Stability against breakup of t p d̄ d̄

Four point charges move in continuous three-dimensional space, with H = Σ pᵢ²/2mᵢ + Σᵢ<ⱼ qᵢqⱼ/rᵢⱼ and ħ = 1. Particles 1 to 4 are t, d̄, d̄, p, with charges +1, −1, −1, +1 and masses 26.58, 17.75, 17.75, 8.88 in muon masses, so that energies are in muonic hartree. Only Coulomb forces act, and nothing decays. E is the bottom of the spectrum, at zero total momentum, with identical particles symmetric in space. Labels such as 12 name groups of particles. Is there a bound state, and by how much?

All bounds are rounded outwards (lower ones down, upper ones up), with T and the required −V rounded up. Percentages come from the printed numbers and, except the first trial function's, are rounded down.

By the HVZ theorem the continuum starts at the lowest breakup into two fragments. A trial energy proves binding only against lower bounds on those. A fragment with no attraction counts as 0, and a pair with attraction −g/r and ν = 1/mᵢ + 1/mⱼ has −g²/(2ν). Triples are bounded below by a verified local energy (Barta) or by their pairs. Upper bounds come from Gaussians or from their own breakups. Rounded outwards:
12 (t d̄), 13: g = 1, ν = 1/26.58 + 1/17.75, energy [−5.3214, −5.3213]
24 (d̄ p), 34: g = 1, ν = 1/17.75 + 1/8.88, energy [−2.9595, −2.9594]
123 (t d̄ d̄): [−5.5945, −5.5639], at least 4.5% below its pair 12
124 (t d̄ p), 134: [−5.3288, −5.3213], not shown to be below its pair 12
234 (d̄ d̄ p): [−3.1468, −3.1312], at least 5.8% below its pair 24

The breakups, up to symmetry, are:
fragments | their charges | energy
12 + 34 | 0, 0 | [−8.2809, −8.2807]
123 + 4 | −1, +1 | [−5.5945, −5.5639]
124 + 3 | +1, −1 | [−5.3288, −5.3213]
234 + 1 | −1, +1 | [−3.1468, −3.1312]
14 + 23 | +2, −2 | 0
The lowest is 12 + 34.

A first trial function is exp(−Σ aᵢⱼrᵢⱼ²), with a₁₂ = a₁₃ = 14, a₂₄ = a₃₄ = 4.1 and the rest zero. Its kinetic energy is (3/2)Σaν ≈ (3/2)(2 × 14 × 0.09396 + 2 × 4.1 × 0.1690) ≈ 6.03. Each ⟨1/r⟩ is √(8/(πΩ)), where Ω is the pair's resistance in a network of conductances aᵢⱼ: Ω₁₂ = Ω₁₃ = 0.06334, Ω₁₄ = 0.1577, Ω₂₃ = 0.1105, Ω₂₄ = Ω₃₄ = 0.1496. The potential energy is −2 × 6.341 + 4.018 + 4.801 − 2 × 4.126 ≈ −12.12. The total, about −6.09, is 26% short of −8.2809.

Sums of such Gaussians, symmetrized and with every aᵢⱼ locally optimized as a random search adds terms, under a growing cap on their widths, give in ball arithmetic the upper bounds U. Margins are relative, and rounded down.
Gaussians | U | margin below −8.2809 | seconds
1 | −7.05 | −14.9% | 0.04
3 | −8.06 | −2.67% | 0.1
8 | −8.40 | 1.43% | 0.5
20 | −8.5297 | 3.00% | 1.8
60 | −8.5574 | 3.33% | 5.1
200 | −8.5596 | 3.36% | 20

U first passes −8.2809 with eight Gaussians. The system is bound, by at least 0.278. A separate splitting of H into triples gives E ≥ −9.608, so the binding energy is at most 1.33.

In the last trial state (⟨1/r⟩ is rounded so as to raise the energy, and ⟨r⟩ is uncertified):
pairs | qᵢqⱼ | ⟨1/r⟩ | ⟨r⟩ | ⟨r⟩ of the pair alone
12, 13 | −1 | 7.4802 | 0.237 | 0.141
14 | +1 | 3.4753 | 0.383 | –
23 | +1 | 3.7904 | 0.352 | –
24, 34 | −1 | 4.7121 | 0.323 | 0.253
Its potential energy is thus V ≤ −17.118, and its kinetic energy is found to be T ≤ 58.897/m₁ + 38.477/m₂ + 38.477/m₃ + 17.836/m₄. For other masses the same state, best dilated, gives E ≤ −V²/(4T). That proves binding if it's below each breakup whose fragments don't have opposite charges, since a 1/r tail binds any that do. For example:
change | T | E ≤ | those breakups ≥ | verdict
m₁ × 0.8 | 9.1138 | −8.037 | −7.797 (12 + 34) | bound
m₁ × 1.25 | 8.1167 | −9.025 | −8.745 (12 + 34) | bound
m₂ × 0.8 | 9.1018 | −8.048 | −8.054 (13 + 24) | undecided
m₂ × 1.25 | 8.1263 | −9.014 | −9.006 (12 + 34) | bound
m₄ × 0.8 | 9.0620 | −8.083 | −7.859 (12 + 34) | bound
m₄ × 1.25 | 8.1582 | −8.979 | −8.737 (12 + 34) | bound
m₂ and m₃ × 0.8 | 9.6437 | −7.596 | −7.360 (12 + 34) | bound
m₂ and m₃ × 1.25 | 7.6928 | −9.522 | −9.218 (12 + 34) | bound
At the original masses it's enough that −V ≥ 16.839 > √(4 × 8.5599 × 8.2809). The repulsions add up to at most 7.266 and can only raise thresholds, so they could all be 3.8% stronger.

Suppose that only one level of the trial state's symmetry lay below ρ = −8.2809, which isn't proved. With the state's variance of 1.54 and ρ − U ≥ 0.278, Temple's inequality would give E ≥ −8.559628 − 1.54/0.278 ≥ −14.10, no better than −9.608. A further calculation, which weights the residual by the inverse kinetic energy (Lehmann and Goerisch), would give −8.56558. Without the hypothesis, this shows only that some level lies between that value and ρ.